A quantum dot of 15 unit cubes in three layers

Layer 1:
· A B ·
· C D ·
· E F ·

Layer 2:
· G H ·
· I J ·
K L M N

Layer 3:
· · · ·
· · · ·
· O · ·

Layers are stacked along z, with x to the right and y up the page. Bound the lowest eigenvalue λ of the continuum −∇² in the union of A to O, with ψ = 0 on its surface. How is the kinetic energy shared between the directions?

Bounds, including the ranges in percent, are rounded outwards (lower ones down, upper ones up). Gaps and those ranges come from the printed bounds.

Enlarging the dot lowers λ, so the enclosing 4×3×3 box gives λ ≥ π²(1/16 + 1/9 + 1/9) ≥ 2.810. The ball of the same volume 15, with a radius just under 1.5300, lies lower too (Faber–Krahn), so λ ≥ π²/1.5300² ≥ 4.216. Along a wall-to-wall chord of length ℓ, the kinetic energy is at least π²/ℓ² per unit probability. Summed over the axis-parallel chords through a point, 1/ℓ² is 1/16 + 1/9 + 1/9 = 41/144 in L; 1/16 + 1/9 + 1/4 = 61/144 in M; 1/9 + 1/9 + 1/4 = 17/36 in E; 1/9 + 1/4 + 1/4 = 11/18 in A, B, C, D, F, G, H, I and J; 1/16 + 1 + 1 = 33/16 in K and N; 1/9 + 1 + 1 = 19/9 in O. So λ ≥ 41π²/144 ≥ 2.810.

A plane section, which costs at least its own lowest level (certified separately), can replace two of the chords. Each cube then pays for its section and for the chord normal to it.

normal | sections and their lower bounds | a cheapest cube | λ ≥
x | ACEGILO 3.47; BDFHJM 3.56; K, N 19.73 | L: 3.47 + π²/16 | 4.08
y | EFKLMNO 4.14; ABGH, CDIJ 4.93 | E: 4.14 + π²/9 | 5.23
z | GHIJKLMN 3.39; ABCDEF 3.56; O 19.73 | L: 3.39 + π²/9 | 4.48

The inscribed 2×3×2 box ABCDEFGHIJLM gives λ ≤ 11π²/18 ≤ 6.032. A better trial state mixes the normalized ground states of three boxes, each extended by zero: u₁ on ABCDEFGHIJLM (2×3×2, level 6.032), u₂ on KLMN (4×1×1, level 20.36) and u₃ on ELO (1×1×3, level 20.84). Where they overlap, (∫uᵢuⱼ, ∫∇uᵢ·∇uⱼ) is (0.182, 0.763) for u₁u₂; (0.174, 0.812) for u₁u₃; (0.415, 4.81) for u₂u₃. These are rounded to the safe side, and ψ = 100u₁ + 2u₂ + u₃ has ∫ψ² ≥ 10114.26 and ∫|∇ψ|² ≤ 60909.12, so λ ≤ 6.023.

Hersch's method gives each shared face its own number p, and adds p∫ψ² over that face to the energy on one side and −p∫ψ² on the other, which changes nothing in total. Each cube then separates into intervals with these Robin coefficients at their ends (∞ at walls), and λ is at least the lowest cube's level. The table gives each interval's two coefficients and its ground state, with rounded constants and coordinates measured within the cube, and adds up the exact levels, each rounded down.

cube | x ends: ground state | y | z | level ≥
A | (∞, 0): sin(πx/2) | (−0.68, ∞): sin(0.949(1−y)) | (∞, 0.02): sin(1.58z) | 2.467 + 0.900 + 2.507 = 5.874
B | (0, ∞): cos(πx/2) | (−0.67, ∞): sin(0.963(1−y)) | (∞, 0): sin(πz/2) | 2.467 + 0.927 + 2.467 = 5.861
C | (∞, 0): sin(πx/2) | (0.5, 0.68): cos(1.03y − 0.45) | (∞, −0.07): sin(1.52z) | 2.467 + 1.067 + 2.325 = 5.859
D | (0, ∞): cos(πx/2) | (0.48, 0.67): cos(1.02y − 0.44) | (∞, −0.05): sin(1.54z) | 2.467 + 1.041 + 2.366 = 5.874
E | (∞, 0): sin(πx/2) | (∞, −0.5): sin(1.17y) | (∞, −0.2): sin(1.43z) | 2.467 + 1.358 + 2.050 = 5.875
F | (0, ∞): cos(πx/2) | (∞, −0.48): sin(1.19y) | (∞, −0.23): sin(1.41z) | 2.467 + 1.407 + 1.985 = 5.859
G | (∞, 0): sin(πx/2) | (−0.65, ∞): sin(0.990(1−y)) | (−0.02, ∞): sin(1.56(1−z)) | 2.467 + 0.979 + 2.427 = 5.873
H | (0, ∞): cos(πx/2) | (−0.67, ∞): sin(0.963(1−y)) | (0, ∞): cos(πz/2) | 2.467 + 0.927 + 2.467 = 5.861
I | (∞, 0.04): sin(1.60x) | (0.16, 0.65): cos(0.844y − 0.19) | (0.07, ∞): sin(1.61(1−z)) | 2.546 + 0.711 + 2.605 = 5.862
J | (−0.04, ∞): sin(1.54(1−x)) | (0.34, 0.67): cos(0.954y − 0.34) | (0.05, ∞): sin(1.60(1−z)) | 2.386 + 0.910 + 2.566 = 5.862
K | (∞, −3.72): sinh(3.72x) | (∞, ∞): sin(πy) | (∞, ∞): sin(πz) | −13.806 + 9.869 + 9.869 = 5.932
L | (3.72, 0.2): sin(1.36x + 0.35) | (∞, −0.16): sin(1.46y) | (0.2, 3.72): sin(1.36(1−z) + 0.35) | 1.862 + 2.136 + 1.862 = 5.860
M | (−0.2, 3.72): sin(1.10(1−x) + 0.29) | (∞, −0.34): sin(1.32y) | (0.23, ∞): sin(1.70(1−z)) | 1.216 + 1.738 + 2.906 = 5.860
N | (−3.72, ∞): sinh(3.72(1−x)) | (∞, ∞): sin(πy) | (∞, ∞): sin(πz) | −13.806 + 9.869 + 9.869 = 5.932
O | (∞, ∞): sin(πx) | (∞, ∞): sin(πy) | (−3.72, ∞): sinh(3.72(1−z)) | 9.869 + 9.869 − 13.806 = 5.932

Hence λ ≥ 5.859, set by C and F, which beats the planes' 5.23. Subdividing tightens this. Each row below uses the optimal p on its grid for the lower bound, and Rayleigh–Ritz with piecewise triquadratic functions for the upper one. Graded parts grow as 1:3:5 from both ends.

parts per side | numbers p | functions | lower | upper | gap/upper | time
1 | 23 | 51 | 5.866 | 6.016 | 2.5% | 10 ms
2 equal | 272 | 647 | 5.899 | 5.966 | 1.1% | 50 ms
4 equal | 2528 | 6351 | 5.926 | 5.957 | 0.52% | 0.6 s
4 graded | 2528 | 6351 | 5.935 | 5.955 | 0.34% | 0.6 s
6 graded | 8928 | 22871 | 5.9435 | 5.9533 | 0.16% | 7.6 s

Let T be the ground state's kinetic energy along one axis. Multiplying that term by t is the same as dividing lengths along the axis by √t, and the new level is at most 5.9533 + (t − 1)T.

axis | t | lower | upper | hence
x | 0.64 | 5.076 | 5.091 | T ≤ 2.44
x | 1.44 | 6.971 | 7.001 | T ≥ 2.31
y | 0.64 | 5.519 | 5.544 | T ≤ 1.21
y | 1.44 | 6.431 | 6.449 | T ≥ 1.08
z | 0.64 | 5.058 | 5.076 | T ≤ 2.49
z | 1.44 | 6.999 | 7.024 | T ≥ 2.37

With 5.9435 ≤ λ ≤ 5.9533, T is 38% to 42% of λ along x (the best trial state has 40.1%), 18% to 21% of λ along y (the best trial state has 19.0%) and 39% to 42% of λ along z (the best trial state has 40.9%).